Sturmian bounds for H₆⁵⁺ as a piece of the body-centred cubic lattice

Nuclei 1–6, each of charge 1, are fixed at (0,1,0), (1,0,1), (2,1,0), (2,3,2), (3,2,1) and (3,2,3), in units of 1.5/√3. An electron in ℝ³, at distances r₁, …, r₆ from them, has H = −½Δ − 1/r₁ − … − 1/r₆ in atomic units. We enclose its ground energy E.

Bounds are rounded outwards (lower ones down, upper ones up), and the ratios Mv/v up for E's lower bound and down for its upper one. Gaps and percentages of −E come from the printed bounds.

The point group C₂ makes the sites within {1,6}, {2,4} and {3,5} equivalent. The table gives the distances Rᵢⱼ, the potential of the other charges Zⱼ, and ⟨H⟩ (rounded up) in each nucleus's own 1s orbital. Distances, overlaps and matrices are shown rounded, but used unrounded.
site | to 1 | to 2 | to 3 | to 4 | to 5 | to 6 | Σ Zⱼ/Rᵢⱼ | 1s energy
1 | 0 | 1.5 | 1.73 | 3 | 2.87 | 3.77 | 2.19 | −2.54
2 | 1.5 | 0 | 1.5 | 2.87 | 2.45 | 3 | 2.42 | −2.73
3 | 1.73 | 1.5 | 0 | 2.45 | 1.5 | 2.87 | 2.67 | −2.93
Site 3 gives E ≤ −2.93, and merging all 6 units of charge gives E ≥ −18.

In the inner product of −½Δ + k²/2, k/rᵢ = Σₙ Pᵢₙ/n, where Pᵢₙ projects on the n² Sturmians of shell n about site i (hydrogen orbitals, all with exponent k). So H ≥ −k²/2 exactly when K = Σ ZᵢPᵢₙ/n is at most k (Birman–Schwinger). Past shell N, replacing 1/n by 1/(N+1) raises K and gives a lower bound on E, while replacing it by 0 gives an upper bound. As Σₙ Pᵢₙ = 1, either leaves a finite matrix.

For N = 1, K ≤ 3 + ½Σ ZᵢPᵢ₁, and that sum's nonzero eigenvalues are those of Mᵢⱼ = S(Rᵢⱼ)Zⱼ, with the overlap S(R) = (1+kR)e^(−kR). For a positive v, the top one lies between the least and greatest (Mv)ᵢ/vᵢ (Collatz–Wielandt). At k = 3.6, S(1.5) = 0.029, S(1.73) = 0.014, S(2.45) = 0.0015 and the rest are under 0.0005. Here are M, with its columns summed over equivalent sites, and a v:
M | 1,6 | 2,4 | 3,5 | v | Mv/v
1 | 1.000 | 0.029 | 0.015 | 1 | 1.044
2 | 0.029 | 1.000 | 0.030 | 1 | 1.060
3 | 0.015 | 0.030 | 1.029 | 1 | 1.074
So K ≤ 3 + 1.074/2 ≤ 3.6, and E ≥ −6.48.
For the upper bound, K ≥ Σ ZᵢPᵢ₁. At k = 1.7, S(1.5) = 0.277, S(1.73) = 0.208, S(2.45) = 0.080, S(2.87) = 0.045, S(3) = 0.037 and S(3.77) = 0.012. Here are M, with its columns summed over equivalent sites, and a v:
M | 1,6 | 2,4 | 3,5 | v | Mv/v
1 | 1.012 | 0.314 | 0.252 | 3 | 1.851
2 | 0.314 | 1.045 | 0.357 | 4 | 1.727
3 | 0.252 | 0.357 | 1.277 | 5 | 1.714
So K reaches 1.714 ≥ 1.7, and E ≤ −1.445.

More shells, with k tuned, give these bounds in interval arithmetic. Only functions invariant under C₂ are needed, as the ground state is positive.
N | functions | tail 6/(N+1) | lower | upper | gap/(−E) | time
1 | 3 | 3 | −6.25 | −1.48 | 141% | 20 ms
2 | 15 | 2 | −4.05 | −2.27 | 52% | 20 ms
3 | 42 | 3/2 | −3.56 | −2.87 | 20% | 20 ms
4 | 90 | 6/5 | −3.45 | −3.20 | 7.4% | 30 ms
6 | 273 | 6/7 | −3.407 | −3.366 | 1.2% | 0.2 s
8 | 612 | 2/3 | −3.400 | −3.384 | 0.47% | 0.8 s
12 | 1950 | 6/13 | −3.3956 | −3.3905 | 0.15% | 6.8 s
From N = 8 to 12 the gap falls like N^−2.8. The upper bound passes site 3's −2.93 by N = 4. An uncertified Ritz calculation in 294 Gaussians gives −3.3937.

A cut only misprices the weight beyond it. Here, uncertified, are the N = 12 trial state's weights ⟨Pᵢₙ⟩ in percent, the Gaussians' ⟨1/rᵢ⟩ = −∂E/∂Zᵢ, and the same derivative of the N = 2 lower bound.
site | n=1 | 2 | 3 | 4 | 5 | n>5 | ⟨1/rᵢ⟩ | at N=2
1 | 5.5 | 15.7 | 27.9 | 25.6 | 14.2 | 11.1 | 0.536 | 0.941
2 | 11.9 | 23.7 | 29.3 | 20.3 | 9.4 | 5.4 | 0.660 | 1.05
3 | 27.3 | 34.1 | 23.5 | 10.1 | 3.1 | 1.9 | 0.891 | 1.23
So ⟨−½Δ⟩ ≈ −3.394 + 2×0.536 + 2×0.660 + 2×0.891 ≈ 0.78. Cutting only some sites from 8 shells to 2 drops the lower bound from −3.400 to −3.631 for {1,6} (6.8% of −E), −3.553 for {2,4} (4.5%) and −3.471 for {3,5} (2.1%).

Changing the charge of {1,6}, at N = 8:
charge | E
0.25 | [−2.633, −2.622]
0.5 | [−2.882, −2.869]
0.75 | [−3.136, −3.122]
1 | [−3.400, −3.384]
1.25 | [−3.677, −3.657]
1.5 | [−3.979, −3.946]
E is concave in it, with slope −2⟨1/r₁⟩. So the chords from 1 to 0.5 and 1.25 prove 0.50 ≤ ⟨1/r₁⟩ ≤ 0.586.